Deep tunnelling of CD₃ in bromo(methyl)silane

The CD₃ group of bromo(methyl)silane (SMILES C[SiH2]Br) turns about its C–Si bond. In cm⁻¹, on 2π-periodic functions,

H = −2.87 d²/dφ² + V, V = 623(1 − cos 3φ)/2 + 5(1 − cos 6φ)/2.

V was fitted to MP2/def2-TZVPP energies along a relaxed scan, and F = 2.87 comes from the reduced moment of inertia; the rounded numbers define H.

The ground state, of energy E₀, has period 2π/3. The lowest level whose state gains a phase exp(2πi/3) over that angle lies higher by δ. Bound δ without subtracting two energies. All claims are about this model, not about experiment.

Bounds on E₀, δ and the integrals M and R are rounded outwards (lower ones down, upper ones up), but the tabulated q± and ψ± to the nearest. Ratios, percentages and bounds on δ come from the printed numbers.

Put θ = 3φ, let ψ be the ground state, and write M = ∫ψ² dθ and R = ∫ψ⁻² dθ over one period. Write the other state as fψ, with f(θ + 2π) = exp(2πi/3)f(θ). Then δ = min 25.83∫ψ²|f′|²/∫ψ²|f|². Over any period f changes by √3|f|, so by Cauchy–Schwarz 3|f|² ≤ R∫ψ²|f′|², and δ ≥ 77.49/(MR). Since 4·5 < 623, V rises all the way from θ = 0 to π, and ψ falls. Now try f = 1 + (exp(2πi/3) − 1)t, with t(θ) = R⁻¹∫₀^θ ψ⁻². It has |f|² = 1 − 3t(1 − t), and ψ²t ≤ θ/R up to π, so ∫ψ²|f|² ≥ M − 3π²/R and δ ≤ 77.49/(MR − 3π²).

A rough E₀ is enough. With c = cos θ, exp(2.36c) has local energy 172.6372 − 250.5412c + 138.8628c² ≥ 59.6, which is Barta's lower bound. The state cos^10(θ/2) has ⟨c⟩ = 10/11 and energy 25.83·10²/76 + 623/22 + 5·21/(11·12) ≈ 33.99 + 28.32 + 0.80. So 59.6 ≤ E₀ ≤ 63.2.

Start at the barrier top with ψ = 1, ψ′ = 0, and follow ψ″ = qψ, q = (V − E₀)/25.83, into the well. By Sturm's comparison a larger q makes ψ larger. On 6 steps of 30°, use q₊ = (max V − 59.6)/25.83 or q₋ = (min V − 63.2)/25.83, with values of ψ± at each step's end:

θ | V | q₋ | q₊ | ψ₋ | ψ₊
180° to 150° | 623.0 to 582.5 | 20.11 | 21.81 | 5.28 | 5.81
150° to 120° | 582.5 to 471.0 | 15.79 | 20.24 | 44.5 | 62.0
120° to 90° | 471.0 to 316.5 | 9.806 | 15.93 | 259 | 532
90° to 60° | 316.5 to 159.5 | 3.728 | 9.946 | 910 | 3130
60° to 30° | 159.5 to 43.0 | −0.7827 | 3.868 | 1760 | 11100
30° to 0° | 43.0 to 0.0 | −2.447 | −0.6433 | held | 22000

The first entries are cosh(4.484π/6) and cosh(4.670π/6). ψ₋ is held constant from the step on which it would turn down, since the true ψ keeps rising. Integrating exactly, M ≤ 2∫ψ₊² ≤ 3.61×10⁸ and R ≤ 2∫ψ₋⁻² ≤ 0.447, which already proves δ ≥ 4.80×10⁻⁷ cm⁻¹. The table refines the steps, and its starred rows use 62.634 ≤ E₀ ≤ 62.636, from 11 plane waves and a Schur complement.

steps | M | R | δ | upper/lower | time
6 | [5590000, 3.61×10⁸] | [0.428, 0.447] | [4.80×10⁻⁷, 3.24×10⁻⁵] | 68 | 1 ms
20 | [2.72×10⁷, 1.02×10⁸] | [0.4289, 0.4327] | [1.75×10⁻⁶, 6.65×10⁻⁶] | 3.8 | 2 ms
100 | [4.44×10⁷, 6.39×10⁷] | [0.4294, 0.4312] | [2.81×10⁻⁶, 4.07×10⁻⁶] | 1.45 | 8 ms
500 | [4.89×10⁷, 5.81×10⁷] | [0.4295, 0.4311] | [3.09×10⁻⁶, 3.69×10⁻⁶] | 1.19 | 40 ms
2500 | [4.98×10⁷, 5.70×10⁷] | [0.4295, 0.4310] | [3.15×10⁻⁶, 3.63×10⁻⁶] | 1.15 | 200 ms
2500* | [5.084×10⁷, 5.134×10⁷] | [0.430749, 0.430767] | [3.503×10⁻⁶, 3.539×10⁻⁶] | 1.010 | 200 ms
20000* | [5.1053×10⁷, 5.1119×10⁷] | [0.4307563, 0.4307592] | [3.5190×10⁻⁶, 3.5237×10⁻⁶] | 1.0013 | 1.5 s

At 2500 steps the rough E₀ accounts for 93% of ln(upper/lower). In the end E₀ is known to 0.002 cm⁻¹ and δ to 4.7×10⁻⁹, or 0.13% of itself; subtraction would need both levels to 11 digits (uncertified, it gives 3.5214×10⁻⁶). Half a tunnelling period of the CD₃ group in bromo(methyl)silane is about 4.7×10⁻⁶ s. Mathieu's deep-well formula 154.98·√(2/π)·s^(3/4)·exp(−4√s), with s = 623/25.83 ≈ 24.1192 and the term 5(1 − cos 6φ)/2 ignored, gives 3.96×10⁻⁶, or 1.13 times the lower bound.

Gaps and ratios use the printed bounds unless stated. Intermediate decimals and uncertified values are each rounded from full precision. The final bounds are the row with 20000 steps, and the worked staircase is the first row.